Casimir bounds for spins 1 on a polyhedron of 7 triangles, 3 quadrilaterals and 3 pentagons

All 13 sites have spin s = 1. H = Σ J Sᵢ·Sⱼ over 24 bonds:
J = 1 on the path 1–2–…–13, 1–6, 1–9, 2–6, 3–10, 3–12, 4–6, 5–13, 6–8, 7–13, 9–11, 10–12, 11–13
Bound E₀, the lowest of its 1,594,323 energies, by splitting H into solvable pieces.

Bounds are rounded outwards (lower ones down, upper ones up). Gaps, the slack and its shares come from the printed numbers.

If H is a sum of pieces, E₀ is at least the sum of their lowest eigenvalues. S(A) sums the spins on the sites A, so S(A)² = Σ s(s+1) + 2Σ Sᵢ·Sⱼ. Two such spins of sizes a and b, coupled to c (written a ⊗ b → c), have S(A)·S(B) = [c(c+1) − a(a+1) − b(b+1)]/2. Images are under the 6 symmetries generated by (1 2)(3 9)(4 8)(5 7)(11 12) and (1 4 7)(2 5 8)(3 13 9)(10 12 11).

Minimizing each bond, E₀ ≥ −24×1×(1 + 1) = −48. That would need S₆·S(1,2,4,5,7,8) = −6×2 = −12, below its minimum −7.

A star is a site with some of its neighbours. A linear program shares the couplings among stars:
  0.5 S₆·S(1,2,4,5,7,8) ≥ −0.5×1×(6 + 1) = −3.5
  0.5 S₃·S(2,4,10,12) ≥ −0.5×1×(4 + 1) = −2.5; likewise S₉·S(1,8,10,11) and S₁₃·S(5,7,11,12)
  0.5 S₁₀·S(3,9,11,12) ≥ −0.5×1×(4 + 1) = −2.5; likewise S₁₁·S(9,10,12,13) and S₁₂·S(3,10,11,13)
  0.5 S₁·S(2,6,9) ≥ −0.5×1×(3 + 1) = −2; likewise S₂·S(1,3,6), S₄·S(3,5,6), S₅·S(4,6,13), S₇·S(6,8,13) and S₈·S(6,7,9)
Pairs in several pieces get their full J: 2×0.5 = 1 on 1–2, 1–6, 1–9, 3–10, 10–11 (and pairs equivalent by symmetry). So E₀ ≥ −3.5 − 3×2.5 − 3×2.5 − 6×2 = −30.5. No weights do better: ⟨Sᵢ·Sⱼ⟩ = −11/6 on 1–2, 4–5, 7–8; −7/6 on 1–6, 2–6, 4–6, 5–6, 6–7, 6–8; −1 on 1–9, 2–3, 3–4, 5–13, 7–13, 8–9, 10–11, 10–12, 11–12; −1.5 on 3–10, 3–12, 9–10, 9–11, 11–13, 12–13 obeys all such inequalities at this energy. But it makes S(1,2,6)² = 6 + 2×(−11/6 − 2×7/6) = −7/3, below its minimum 0.

Adding triangles:
  S₃·S(2,4,10,12) ≥ −1×(4 + 1) = −5; likewise S₉·S(1,8,10,11) and S₁₃·S(5,7,11,12)
  0.5 S(1,2,6)² ≥ 0; likewise S(4,5,6)² and S(6,7,8)²
  0.5 S(10,11,12)² ≥ 0
Subtract the squares' s(s+1) terms, 6×2 = 12. So E₀ ≥ −3×5 − 12 = −27. Bicliques such as S(1,8)·S(6,9) gain nothing.

S(A)², S(B)² and S(A)·S(B) commute, so mixed pieces are solvable too, bonded or not:
  S₆·S(1,2,4,5,7,8) + (1/8) S(1,2,4,5,7,8)² is least at 1 ⊗ 4 → 3: (−5) + (1/8)×20 = −5/2
  −(1/8) S(1,2)·S(3,4,5,10) + (1/8) S(1,2)² + (1/80) S(3,4,5,10)² is least at 2 ⊗ 4 → 6: −(1/8)×8 + (1/8)×6 + (1/80)×20 = 0 [6 images]
  −(1/80) S(1,2,3)·S(10,11,12) + (1/20) S(1,2,3)² + (29/480) S(10,11,12)² is least at 0 ⊗ 0 → 0: −(1/80)×0 + (1/20)×0 + (29/480)×0 = 0 [6 images]
  S₃·S(2,4,10,12) + (11/80) S(2,4,10,12)² is least at 1 ⊗ 3 → 2: (−4) + (11/80)×12 = −47/20 [3 images]
  −(11/40) S₁·S₈ ≥ −(11/40)×1×1 = −11/40; likewise S₂·S₄ and S₅·S₇
  −(11/40) S₁·S₁₁ ≥ −(11/40)×1×1 = −11/40; likewise S₂·S₁₂, S₄·S₁₀, S₅·S₁₁, S₇·S₁₂ and S₈·S₁₀
  (1/40) S₃·S₁₁ ≥ −(1/40)×1×(1 + 1) = −1/20; likewise S₉·S₁₂ and S₁₀·S₁₃
Pairs in several pieces get their full J: 3×1/4 + 2×1/10 + 2×1/40 = 1 on 1–2; 1/10 + 1/40 − 1/8 = 0 on 1–3; 1/4 − 2×1/8 = 0 on 1–4, 1–5; 11/40 + 1/4 − 2×1/8 − 11/40 = 0 on 1–8; 1 + 1/10 + 1/40 − 1/8 = 1 on 1–9; 11/40 − 2×1/80 − 2×1/8 = 0 on 1–10; 11/40 + 1/40 − 2×1/80 − 11/40 = 0 on 1–11; 1/40 − 2×1/80 = 0 on 1–12, 3–11; 1 + 1/40 − 2×1/80 = 1 on 3–10; 11/40 + 6×29/240 = 1 on 10–11 (and pairs equivalent by symmetry). Subtract the squares' s(s+1) terms, (99/16)×2 = 99/8. So E₀ ≥ −5/2 − 3×47/20 − 3×11/40 − 6×11/40 − 3×1/20 − 99/8 = −491/20.

Any state's mean energy bounds E₀ from above. A collinear state with 3, 5, 6, 7, 9, 11 down frustrates 1–2, 5–6, 6–7, 9–11, 10–12, 12–13 and gives −18×1 + 6×1 = −12. In a coupled state Sᵢ acts as gᵢS(A) (projection theorem), with g = 1 at first. Joining A to B adds the energy K times the product S(A)·S(B), where K = Σ J gᵢgⱼ over the bonds between them:
  Align S(1,8,10) to 3: g = 1/3.
  Align S(3,6) to 2: g = 1/2.
  Align S(5,7) to 2: g = 1/2.
  S₁₁ with S₁₂, 1 ⊗ 1 → 1: product (2 − 2 − 2)/2 = −1, K = 1, energy −1; g scales by 1/2 and 1/2.
  S(5,7) with S(11,12), 2 ⊗ 1 → 3: product (12 − 6 − 2)/2 = 2, K = 0, energy 0; g scales by (6 + 2)/12 = 2/3 and 1/3.
  S(1,8,10) with S₉, 3 ⊗ 1 → 2: product (6 − 12 − 2)/2 = −4, K = 3×1×(1/3) = 1, energy −4; g scales by (12 − 4)/6 = 4/3 and −1/3.
  S(5,7,11,12) with S₁₃, 3 ⊗ 1 → 2: product (6 − 12 − 2)/2 = −4, K = 2×1×(1/3) + 2×1×(1/6) = 1, energy −4; g scales by (12 − 4)/6 = 4/3 and −1/3.
  S(1,8,9,10) with S₄, 2 ⊗ 1 → 3: product (12 − 6 − 2)/2 = 2, K = 0, energy 0; g scales by (6 + 2)/12 = 2/3 and 1/3.
  S(1,4,8,9,10) with S(5,7,11,12,13), 3 ⊗ 2 → 2: product (6 − 12 − 6)/2 = −6, K = 1×(1/3)×(4/9) + 1×(8/27)×(4/9) + 1×(−2/9)×(2/9) + 2×1×(2/9)×(8/27) = 88/243, energy −176/81; g scales by (12 − 6)/6 = 1 and 0.
  S(1,4,5,7…13) with S₂, 2 ⊗ 1 → 3: product (12 − 6 − 2)/2 = 2, K = 1×(8/27) = 8/27, energy 16/27; g scales by (6 + 2)/12 = 2/3 and 1/3.
  S(1,2,4,5,7…13) with S(3,6), 3 ⊗ 2 → 1: product (2 − 12 − 6)/2 = −8, K = 3×1×(16/81)×(1/2) + 2×1×(1/3)×(1/2) + 2×1×(2/9)×(1/2) + 3×1×0×(1/2) = 23/27, energy −184/27.
So E₀ ≤ −1 − 2×4 − 176/81 + 16/27 − 184/27 = −1409/81, with S = 1.

method | certified E₀ | relative gap to −19.506
24 bonds | ≥ −48.000 | 146%
+ 147 stars | ≥ −30.500 | 56%
+ 7 triangles | ≥ −27.000 | 38%
+ 6 bicliques | ≥ −27.000 | 38%
28 pieces as above | ≥ −24.550 | 26%
best mixed pieces found on pairs, ≤ 6 connected sites, stars or bicliques (0.1 s) | ≥ −23.157 | 19%
SDP, ⟨O†O⟩ ≥ 0 for O linear in the spins (17 moments, <0.1 s) | ≥ −29.170 | 50%
SDP, O quadratic (566 moments, 0.7 s) | ≥ −20.652 | 5.9%
collinear | ≤ −12.000 | 38%
coupled | ≤ −17.395 | 11%
matrix-product state (80 multiplets kept, S = 0, 4 s) | ≤ −19.506 | 0

Uncertified ⟨Sᵢ·Sⱼ⟩, averaged over images, in the matrix-product state (coupled state in brackets): −1.089 (−0.362) on 1–2, −0.489 (−0.634) on 1–6, −1.228 (−1.259) on 1–9, −0.612 (−0.527) on 3–10, −0.756 (−0.597) on 10–11. The last split's slack, −19.506 + 24.55 = 5.044, divides among its pieces by how far their means in that state (from unrounded correlations) exceed their minima:
piece | mean | minimum | share with images
−0.125 S(1,2)·S(3,4,5,10) + 0.125 S(1,2)² + 0.0125 S(3,4,5,10)² | 0.28 | 0 | 33%
−0.0125 S(1,2,3)·S(10,11,12) + 0.05 S(1,2,3)² + (29/480) S(10,11,12)² | 0.206 | 0 | 25%
−0.275 S₁·S₁₁ | −0.162 | −0.275 | 13%
S₃·S(2,4,10,12) + 0.1375 S(2,4,10,12)² | −2.184 | −2.35 | 10%
S₆·S(1,2,4,5,7,8) + 0.125 S(1,2,4,5,7,8)² | −2.01 | −2.5 | 10%
−0.275 S₁·S₈ | −0.189 | −0.275 | 5%
0.025 S₃·S₁₁ | 0.018 | −0.05 | 4%